Ground state of 15 particles with the Riesz repulsion 1/r² on a cone

15 identical classical particles lie on the cone z = ρ, ρ ≤ 1 (ρ is the distance from the z axis). Each of the 105 pairs adds v = 1/r², with r the straight-line distance. Enclose the lowest energy E₀ over all configurations.

Bounds, including the cost of any other n, are rounded outwards (lower ones down, upper ones up) after allowing for numerical error, which can move even a round value. Gaps come from the printed bounds.

The tangent in r² at r = 1.46 gives v ≥ 0.93826 − 0.22009r² (rounded outwards). All points lie in a ball of squared radius 1, so Σ_pairs r² ≤ 225, and E₀ ≥ 48.9. A regular 15-gon at ρ = 1 has the distances 0.416, 0.813, 1.176, 1.486, 1.732, 1.902, 1.989. Unrounded, they give v = 5.7834, 1.5112, 0.72361, 0.45268, 0.33333, 0.27639, 0.25276, so E₀ ≤ 140.1.

The best of 600 numerical descents (point group C2v), with its particles grouped by place on the meridian, and with distances and energies from the unrounded positions:
particles | ρ | z | azimuths φ (°) | nearest r | Σv within
1 | 0 | 0 | – | 0.739 | 0
4 | 0.524 | 0.524 | 0 90 180 270 | 0.68 to 0.71 | 9.107
10 | 1 | 1 | 0 36 72 108 144 180 216 252 288 324 | 0.61 to 0.62 | 41.262
Pairs between rows add 7.286 (1 with 2), 5.000 (1 with 3), 37.189 (2 with 3). The total, verified and rounded up, gives E₀ ≤ 99.844.

Let K(x, x′) = Σ_m K_m(s, s′) cos m(φ − φ′), s being the place on the meridian. If each K_m is a positive semidefinite form in a few functions of s, then Σ_ij K, with i = j included, is a sum of squares. Subtracting it and sharing the one-body terms among the pairs gives E₀ ≥ 105 min [v − 2K(x, x′) + W(x) + W(x′)] with W = −K(x, x)/14. With functions adapted to the trial configuration above, a semidefinite program picks K at sampled positions, and the minimum is then bounded rigorously on small cells that cover all positions. Its dual, the relaxed optimum, is a pair distribution that no configuration need have. The table gives its (uncertified) particle count and mean z in zones cut midway between the rows above. Gaps are relative to 15a|v′(a)| = 80.6, with a = 0.610 the median nearest distance.
functions for m = 0, 1, … | relaxed optimum | lower bound | gap | seconds
3 2 1 | 1 at ≈0, 0.01 at 0.5, 13.99 at 1 | 65.6 | 42% | 5.9
4 3 2 1 1 | 0.97 at 0.02, 1.87 at 0.45, 12.16 at 1 | 88.6 | 14% | 6.4
6 4 3 3 2 2 1 1 | 1 at ≈0, 3.2 at 0.49, 10.8 at 1 | 98.76 | 1.3% | 8.7
8 6 5 5 4 3 3 2 2 1 1 1 | 1 at ≈0, 3.52 at 0.51, 10.48 at 1 | 99.526 | 0.39% | 11
11 9 8 7 6 6 5 4 4 3 3 2 2 1 1 1 1 | 1 at ≈0, 3.51 at 0.51, 10.49 at 1 | 99.563 | 0.35% | 18

A harmonic costs nothing on a thin ring where its own sum vanishes. On the trial's largest row, the unrounded angles give Σ_ij cos m(φ − φ′) = 0, 0.0002, 0, 0.01, 0, 0.03, 0, 0.003, 0, 99.83, 0, 0.01, 0, 0.16 for m = 1 to 14. Of the best kernel's gap of 0.281 (with shares from unrounded values), 46% is the trial's Σ_ij K, led by m = 0 (41%). Passing from sampled positions to whole cells loses 6%, and the rest is pairs above the minimum.

The number n of particles with z < 0.75 is 5 in the trial and 4.51 in the best kernel's relaxed optimum. Once n is fixed, pairs with two, one or no particles there can have separate minima. For n = 5 a new kernel gives 10 × 1.028863 + 50 × 0.986614 + 45 × 0.893141 ≥ 99.810. One more kernel is made for n = 0 to 4 together and one for n = 6 to 15 together (42 s in all), and each n takes the best bound from any kernel, the earlier ones included:
n | E, at least
0 to 2 | 103.597
3 | 101.973
4 | 99.915
5 | 99.810
6 | 102.851
7 | 106.612
8 to 15 | 110.005
Every ground state thus has n = 5, and any other n costs at least 0.071 more. In all, 99.810 ≤ E₀ ≤ 99.844, a gap of 0.042% against the tangent's 63%.